A massless particle in a potential that changes its power in two dimensions: local-energy bounds for a nonlocal operator

In the continuum in two dimensions (ħ = c = 1), H = |p| + V(r), where |p| = √(−∇²) and V = 30(1 + r²)^(3/4). Bound the lowest level E for m = 0, |m| = 1 and |m| = 3. Gaps are relative to the kinetic energy.

Bounds are rounded outwards (lower ones down, upper ones up). Gaps come from the printed numbers.

Dividing out r^|m| turns each sector into the radial problem in D = 2 + 2|m| dimensions. The kernel of |p| is negative off the diagonal, so Barta's inequality survives: E ≥ inf L, with L = V + (|p|ψ)/ψ, for any positive ψ. Take ψ = z^h Q(z), with z = a²/(a² + r²), h = (D + 1)/2 and a polynomial Q. Since z^h is the Poisson kernel, |p| acts on it by a derivative in a, and further derivatives give |p|z^(h+j) = z^h Tⱼ(z)/a, with T₀ = 2hz − 1 and Tⱼ₊₁ = Tⱼ + [Tⱼ/2 − (1 − z)(hTⱼ + zTⱼ′)]/(h + j). For each number of terms, a is chosen anew and linear programs choose Q, which is rounded to integers, and interval arithmetic proves each infimum. The tables show L at a few radii, the Ritz upper bound from the same functions, and the gap between the two bounds.

For m = 0, D = 2, and the recursion starts with T₀ = −1 + 3z, T₁ = −1/3 − 2z + 5z², T₂ = −1/5 − 3z/5 − 3z² + 7z³ and T₃ = −1/7 − 12z/35 − 6z²/7 − 4z³ + 9z⁴.
- a = 0.4 and Q = 1 give L = V + (−5 + 15z)/2 ≥ 34.27, tightest at r ≈ 0.27. This ψ has ⟨|p|⟩ = 5/2 and ⟨V⟩ ≈ 33.3271.
- a = 0.5 and Q = 1 + 4z give L = V + (−14 − 30z + 120z²)/(3Q) ≥ 34.43, tightest at r ≈ 0.29.
- a = 0.8 and Q = 7 − 25z + 26z² give L = V + (−58 + 831z − 3045z² + 2730z³)/(12Q) ≥ 34.77, tightest at r = 0.
- a = 0.6 and Q = 10 − 90z + 301z² − 134z³ give L = V + (−737 + 2637z − 43335z² + 92505z³ − 42210z⁴)/(21Q) ≥ 34.843, tightest at r ≈ 0.35 and 0.99.
- a = 0.8 and Q = 1 + 20z + 1932z² − 9039z³ + 18139z⁴ − 7122z⁵ give L ≥ 34.8706, tightest at r ≈ 0 and 0.34.
terms | L(0.04) | L(0.12) | L(0.25) | L(0.6) | L(1.2) | lower | upper | gap | lower bound's time
1 | 34.96 | 34.70 | 34.29 | 37.59 | 56.82 | 34.27 | 35.828 | 48% | 7 ms
2 | 35.04 | 34.85 | 34.47 | 37.01 | 55.26 | 34.43 | 34.903 | 15% | 0.1 s
3 | 34.77 | 34.77 | 34.78 | 34.86 | 58.05 | 34.77 | 34.943 | 5.4% | 0.2 s
4 | 34.853 | 34.870 | 34.865 | 35.092 | 38.184 | 34.843 | 34.8756 | 1.0% | 0.2 s
6 | 34.8710 | 34.8727 | 34.8722 | 34.8891 | 38.841 | 34.8706 | 34.87377 | 0.098% | 0.3 s
With up to eight terms Ritz reaches 34.87376, which leaves a gap of 0.098% of the kinetic energy, itself about 3.23.

For |m| = 1, D = 4, and the recursion starts with T₀ = −1 + 5z, T₁ = −1/5 − 2z + 7z², T₂ = −3/35 − 3z/7 − 3z² + 9z³ and T₃ = −1/21 − 4z/21 − 2z²/3 − 4z³ + 11z⁴.
- a = 0.5 and Q = 1 give L = V + (−2 + 10z) ≥ 37.35, tightest at r ≈ 0.30. This ψ has ⟨|p|⟩ = 4 and ⟨V⟩ ≈ 35.296.
- a = 0.6 and Q = 1 + 3276z give L = V + (−3281 − 32735z + 114660z²)/(3Q) ≥ 37.58, tightest at r ≈ 0.29.
- a = 0.8 and Q = 12 − 47z + 51z² give L = V + (−244 + 4625z − 16870z² + 16065z³)/(28Q) ≥ 37.956, tightest at r ≈ 0.22.
- a = 0.8 and Q = 5 − 17z + 5z² + 27z³ give L = V + (−116 + 1810z − 5320z² − 2205z³ + 10395z⁴)/(28Q) ≥ 37.994, tightest at r ≈ 0.34 and 0.74.
- a = 1 and Q = 40 − 282z + 600z² + 16z³ − 1452z⁴ + 1366z⁵ give L ≥ 38.0418, tightest at r ≈ 0.32 and 0.60.
terms | L(0.06) | L(0.2) | L(0.4) | L(0.8) | L(2) | lower | upper | gap | lower bound's time
1 | 37.94 | 37.52 | 37.63 | 44.29 | 98.90 | 37.35 | 39.296 | 37% | 8 ms
2 | 37.96 | 37.69 | 37.79 | 43.42 | 93.92 | 37.58 | 38.142 | 11% | 0.1 s
3 | 37.978 | 37.957 | 38.019 | 39.451 | 100.94 | 37.956 | 38.1380 | 3.4% | 0.2 s
4 | 38.138 | 38.051 | 38.010 | 38.177 | 100.70 | 37.994 | 38.0490 | 1.0% | 0.2 s
6 | 38.0613 | 38.0480 | 38.0441 | 38.276 | 100.31 | 38.0418 | 38.04802 | 0.12% | 0.4 s
With up to eight terms Ritz reaches 38.04794, which leaves a gap of 0.12% of the kinetic energy, itself about 5.33.

For |m| = 3, D = 8, and the recursion starts with T₀ = −1 + 9z, T₁ = −1/9 − 2z + 11z², T₂ = −1/33 − 3z/11 − 3z² + 13z³ and T₃ = −5/429 − 12z/143 − 6z²/13 − 4z³ + 15z⁴.
- a = 0.5 and Q = 1 give L = V + (−2 + 18z) ≥ 42.39, tightest at r ≈ 0.46. This ψ has ⟨|p|⟩ = 8 and ⟨V⟩ ≈ 35.3894.
- a = 0.6 and Q = 1 + 3876z give L = V + (−6475 − 116145z + 639540z²)/(9Q) ≥ 42.56, tightest at r ≈ 0.45.
- a = 0.8 and Q = 5 − 22z + 26z² give L = V + (−1655 + 40545z − 158400z² + 167310z³)/(396Q) ≥ 42.947, tightest at r ≈ 0.42.
- a = 1 and Q = 464 − 3597z + 10502z² − 13511z³ + 5898z⁴ + 1059z⁵ give L ≥ 43.0136, tightest at r ≈ 0.40 and 0.65.
- With four terms the search removed under 15% of the error, so no bound is listed.
terms | L(0.08) | L(0.25) | L(0.5) | L(1) | L(2.5) | lower | upper | gap | lower bound's time
1 | 45.69 | 43.80 | 42.47 | 52.05 | 131.24 | 42.39 | 43.390 | 12% | 6 ms
2 | 44.63 | 43.47 | 42.64 | 51.28 | 126.84 | 42.56 | 43.070 | 5.9% | 80 ms
3 | 43.371 | 43.110 | 42.976 | 50.372 | 133.25 | 42.947 | 43.0783 | 1.5% | 0.2 s
6 | 43.0847 | 43.0352 | 43.0180 | 43.393 | 134.01 | 43.0136 | 43.02292 | 0.11% | 1.0 s
With up to eight terms Ritz reaches 43.02283, which leaves a gap of 0.11% of the kinetic energy, itself about 8.60.

The step from m = 0 to |m| = 1 is between 3.1680 and 3.1774.